Stark shift of thiophene-2-carbaldehyde at 10 kV/cm

Treat thiophene-2-carbaldehyde (SMILES O=Cc1cccs1), with the dihedral S–C–C–O near 0°, as a rigid rotor with principal axes a, b and c, ignoring nuclear spin and any torsion or inversion (whose tunnelling can average away a component of a real dipole). Its calculated dipole (B3LYP/def2-SVPD) is 3.62 D along the a axis and 1.85 D along the b axis. With no angular momentum about the field, a state is a function of the field's direction n = (x, y, z) in the frame (a, b, c). In GHz, with its rounded rotational constants, a coupling of 0.5034 per D·kV/cm and L = −i n×∇ on the unit sphere,

H = 5.05 L_x² + 1.87 L_y² + 1.37 L_z² − 18.2x − 9.3y.

Bound its lowest eigenvalue E, and how well 10 kV/cm orients the dipole. All claims are about this model, not about experiment.

Bounds, including derived ones and any figure marked "at least", are rounded outwards (lower ones down, upper ones up), and the field term's minimum is rounded down. Gaps and percentages come from the printed bounds.

The field term alone gives E ≥ −20.4385. To use the kinetic energy, take Barta's bound E ≥ min Hψ/ψ with ψ = exp(k·n). The linear part of this local energy is (3.24k_x − 18.2)x + (6.42k_y − 9.3)y, when k_z = 0, and the rest is −5.05(n×k)_x² − 1.87(n×k)_y² − 1.37(n×k)_z². Cancelling the linear part, with k ≈ (5.62, 1.45, 0), proves E ≥ −69.7, worse than before. The better choice k = (1.8, 0.67, 0) has

Hψ/ψ ≈ −12.368x − 4.999y − 0.615x² + 3.304xy − 4.439y² − 8.326z².

Add 8.33(x² + y² + z² − 1), which is zero, and complete the squares:

7.715(x + 0.2142y − 0.8016)² + 3.537(y − 0.3322)² + 0.004255z² − 13.677.

Done in exact fractions, this gives E ≥ −13.68.

From above, k = (2.2, 0.8, 0) has |⟨n⟩| = coth 2|k| − 1/(2|k|) = 0.7865822, with |k| = 2.340940, and energy (0.7865822/2.340940)(1.62·2.2² + 3.21·0.8² − 18.2·2.2 − 9.3·0.8). Hence E ≤ −12.628.

For a convergent ladder, keep the spherical harmonics up to J, and within the rest replace the field term by its minimum, about −20.4385. That lowers H and leaves only shell J + 1 coupled; higher shells lie above 1.37(J + 2)(J + 3) − 20.4385. At J = 0 the coupled levels solve E = −18.2²/[3(−17.20 − E)] − 9.3²/[3(−14.02 − E)], the rest of shell 1 lies at −13.52, and the bound is the least of all these.

J | lower | Ritz (upper) | gap/|E| | time
0 | −23 | 0 | 181% | 5 ms
1 | −17.9 | −10.0 | 62% | 5 ms
2 | −13.4 | −12.3 | 8.7% | 6 ms
3 | −12.695 | −12.644 | 0.40% | 7 ms
4 | −12.6730 | −12.6713 | 0.013% | 9 ms
5 | −12.672425 | −12.672395 | 0.00024% | 8 ms
6 | −12.672418 | −12.672417 | 7.9×10⁻⁶% | 10 ms

So the exponentials miss E by 8.0% from below and 0.35% from above, and the ladder passes them at J = 2 and J = 3. Second-order perturbation theory, −(18.2²/3.24 + 9.3²/6.42)/3 = −38.6, is too low by at least 25. Harmonic libration about the field, with quanta 7.483 and 10.17, gives half their sum less 20.4385, or −11.61, too high by at least 1.0. Taken alone, the dipole along a gives [−11.362, −11.361] and the dipole along b gives [−3.3563, −3.3562]; their sum is too low by at least 2.0.

E is concave in the field, and its slope against the relative field is −√(18.2² + 9.3²)⟨cos⟩, for the angle between dipole and field. At 9.9 and 10.1 kV/cm it is at least −12.5124 and −12.83267, against at most −12.67241 midway. So (−12.5124 + 12.67241)/0.01 ≤ √(18.2² + 9.3²)⟨cos⟩ ≤ (−12.67241 + 12.83267)/0.01, and for thiophene-2-carbaldehyde ⟨cos⟩ lies in [0.7828, 0.7842]. The last Ritz state has ⟨n⟩ = (0.739, 0.276, 0), uncertified, for a dipole along (0.89, 0.455, 0). The next eigenvalue of this H, 3.24 above E without a field, lies in [−2.926449, −2.926435] by the last row's matrices, which is 9.74596 to 9.74599 above it.

Gaps and ratios use the printed bounds unless stated. Intermediate decimals and uncertified values are each rounded from full precision. The comparisons with E use the table's best bounds, which are tighter than the worked exponentials'.